Ground-state bootstrap of two coupled Kerr oscillators

Bosonic modes a and b have, with no cut-off on the number of quanta,
  H = a†²a² − a†a + b†²b² − b†b − 0.5(a†²b + b†a²) + 0.25(a†²b² + b†²a²).
Bound its lowest eigenvalue E₀ on both sides.

Bounds, including derived ones, are rounded outwards (lower ones down, upper ones up). Widths, growth factors and percentages come from the printed numbers, and keep two significant digits.

Means are taken in a ground state, averaged over a → −a and complex conjugation, so they are real. The equations of motion are
  [a, H] = 2a†a² + 0.5a†b² − a†b − a
  [b, H] = 0.5b†a² + 2b†b² − 0.5a² − b
Stationarity, ⟨[O, H]⟩ = 0, gives
  O = b: 0.5⟨b†a²⟩ + 2⟨b†b²⟩ − 0.5⟨a²⟩ − ⟨b⟩ = 0
  O = a²: 4⟨a†a³⟩ + ⟨a†ab²⟩ − 2⟨a†ab⟩ + 0.5⟨b²⟩ − ⟨b⟩ = 0
  O = b²: ⟨b†a²b⟩ + 4⟨b†b³⟩ − ⟨a²b⟩ + 0.5⟨a²⟩ = 0
  O = b†a²: 4⟨a†b†a³⟩ − 0.5⟨a†²a²b⟩ − 2⟨b†²a²b⟩ + ⟨a†b†ab²⟩ + 0.5⟨a†²a²⟩ − 2⟨a†b†ab⟩ + ⟨b†a²⟩ + 0.5⟨b†b²⟩ − ⟨b†b⟩ = 0
  O = b†²a²: 4⟨a†b†²a³⟩ − ⟨a†²b†a²b⟩ − 4⟨b†³a²b⟩ + ⟨a†b†²ab²⟩ + ⟨a†²a²b⟩ − 2⟨a†b†ab²⟩ − 0.5⟨a†²a²⟩ + 0.5⟨b†²b²⟩ − ⟨b†b²⟩ = 0
No operator lowers the ground energy, so ⟨O†[H, O]⟩ ≥ 0:
  O = a: −2⟨a†²a²⟩ − 0.5⟨b†²a²⟩ + ⟨b†a²⟩ + ⟨a†a⟩ ≥ 0
  O = a†: 2⟨a†²a²⟩ + 0.5⟨b†²a²⟩ − ⟨b†a²⟩ + 3⟨a†a⟩ − 1 ≥ 0
  O = b: −0.5⟨b†²a²⟩ − 2⟨b†²b²⟩ + 0.5⟨b†a²⟩ + ⟨b†b⟩ ≥ 0
  O = b†: 0.5⟨b†²a²⟩ + 2⟨b†²b²⟩ − 0.5⟨b†a²⟩ + 3⟨b†b⟩ − 1 ≥ 0
  O = a†a: −⟨b†²a²⟩ + 2⟨b†a²⟩ ≥ 0
  O = a†b: −0.5⟨a†b†²a³⟩ + 2⟨a†²b†a²b⟩ + 0.5⟨b†³a²b⟩ − 2⟨a†b†²ab²⟩ + 0.5⟨a†b†a³⟩ − ⟨b†²a²b⟩ − 0.5⟨b†²a²⟩ + 4⟨a†b†ab⟩ − 2⟨b†²b²⟩ + 0.5⟨b†a²⟩ ≥ 0

For a short certificate, H equals −2.97 + v†Gv, where the positive pivots of G's Gaussian elimination show that it is a sum of squares:
  v = (b², a², b†b, a†a, b, b†, 1), G = [0.124, 0.25, 0, 0, −0.179, 0, 0.01; 0.25, 0.632, 0, 0, −0.5, 0, 0; 0, 0, 0.876, 0, −0.045, 0.224, −1.18; 0, 0, 0, 0.368, 0, 0, −0.684; −0.179, −0.5, −0.045, 0, 0.4231, −0.01, 0.074; 0, 0, 0.224, 0, −0.01, 0.0609, −0.298; 0.01, 0, −1.18, −0.684, 0.074, −0.298, 2.9091], pivots ≈ 0.12, 0.13, 0.88, 0.37, 0.011, 0.0034, 0.039
So E₀ ≥ −2.97. With squares only, the optimum has ⟨(b†b − 1)(b†b − 2)⟩ = −0.14, which no whole number of quanta allows. Imposing the sign of such products, near the mean numbers that diagonalization gives for the Kerr modes and their total, closes 8.5% of its distance from the best upper bound found below.

By themselves, squares O†O with O above degree 2 add nothing, since their leading terms can't cancel. They count in the rows that impose both ⟨O†O⟩ ≥ 0 and ⟨O†[H, O]⟩ ≥ 0, which do not use the products. The table has the least and greatest ⟨H⟩ that the constraints allow, for all O up to a degree, from exactly checked semidefinite duals. The width between them is relative to 0.811, the best upper bound's gain over the best coherent state, whose energy is about −1.580.

constraints | free moments | lower | upper | width | seconds
squares only | 21 | −2.863 | none | — | 0.02
squares and such products | 21 | −2.823 | none | — | 0.06
both, degree 2 | 33 | −2.863 | −0.292 | 3.2 | 0.07
both, degree 3 | 72 | −2.494 | −1.414 | 1.3 | 0.4
both, degree 4 | 131 | −2.391385549 | −2.391362 | 2.9×10⁻⁵ | 6
both, degree 5 | 214 | −2.391385549 | −2.391385548 | 1.2×10⁻⁹ | 68

A trial state with 30 oscillator states a mode gives E₀ ≤ −2.391385548. With constraints left out at degree 4, and a looser tolerance that alone can cost up to 9×10⁻⁹, each bound's distance from the opposite end of the best interval, [−2.391385549, −2.391385548], grows by the factor in brackets:

restriction | lower | upper
O above degree 2 only annihilates | −2.843 (×4.5×10⁸) | −0.563 (×78000)
O above degree 2 has at most one creation operator | −2.3969 (×5.5×10⁶) | −1.969 (×18000)
no O above degree 2 mixes modes | −2.502 (×1.1×10⁸) | −1.033 (×58000)
⟨O†[H, O]⟩ ≥ 0 only to degree 3, stationarity kept | −2.391385583 (×35) | −2.322 (×2900)
⟨O†O⟩ only to degree 3 | −2.462 (×7.1×10⁷) | −1.985 (×17000)

With ⟨H⟩ at most the trial state's energy, the constraints bound other means, beside uncertified values.

mean of | certified at degree 4 | an optimum with squares only
a†a | [1.26760, 1.26761] | 1.79
b†b | [1.18177, 1.18178] | 1.43
a†²a² | [0.81719, 0.81720] | 1.47
a†² + a² | [−1.26198, −1.26197] | −0.70
a†b†ab | [1.32549, 1.32551] | 2.54

The best coherent state, rounded to a = 1.1i and b = −1.1, gives E₀ ≤ −1.554. On the Fock states |1, 1⟩, |1, 2⟩, |1, 3⟩, |3, 0⟩, |3, 1⟩,
  H = [−2, 0, 0, −0.5√6, 0; 0, −1, 0, 0.5√3, −√3; 0, 0, 2, 0, 1.5; −0.5√6, 0.5√3, 0, 3, 0; 0, −√3, 1.5, 0, 2],
and the vector (1, −0.44, 0.07, 0.3, −0.2) gives E₀ ≤ −2.366. The ratio ⟨a†²a²⟩/⟨a†a⟩² is in [0.5085, 0.5086], so the number distribution is narrower than Poisson's. The covariance of a†a and b†b is negative, in [−0.17255, −0.17250].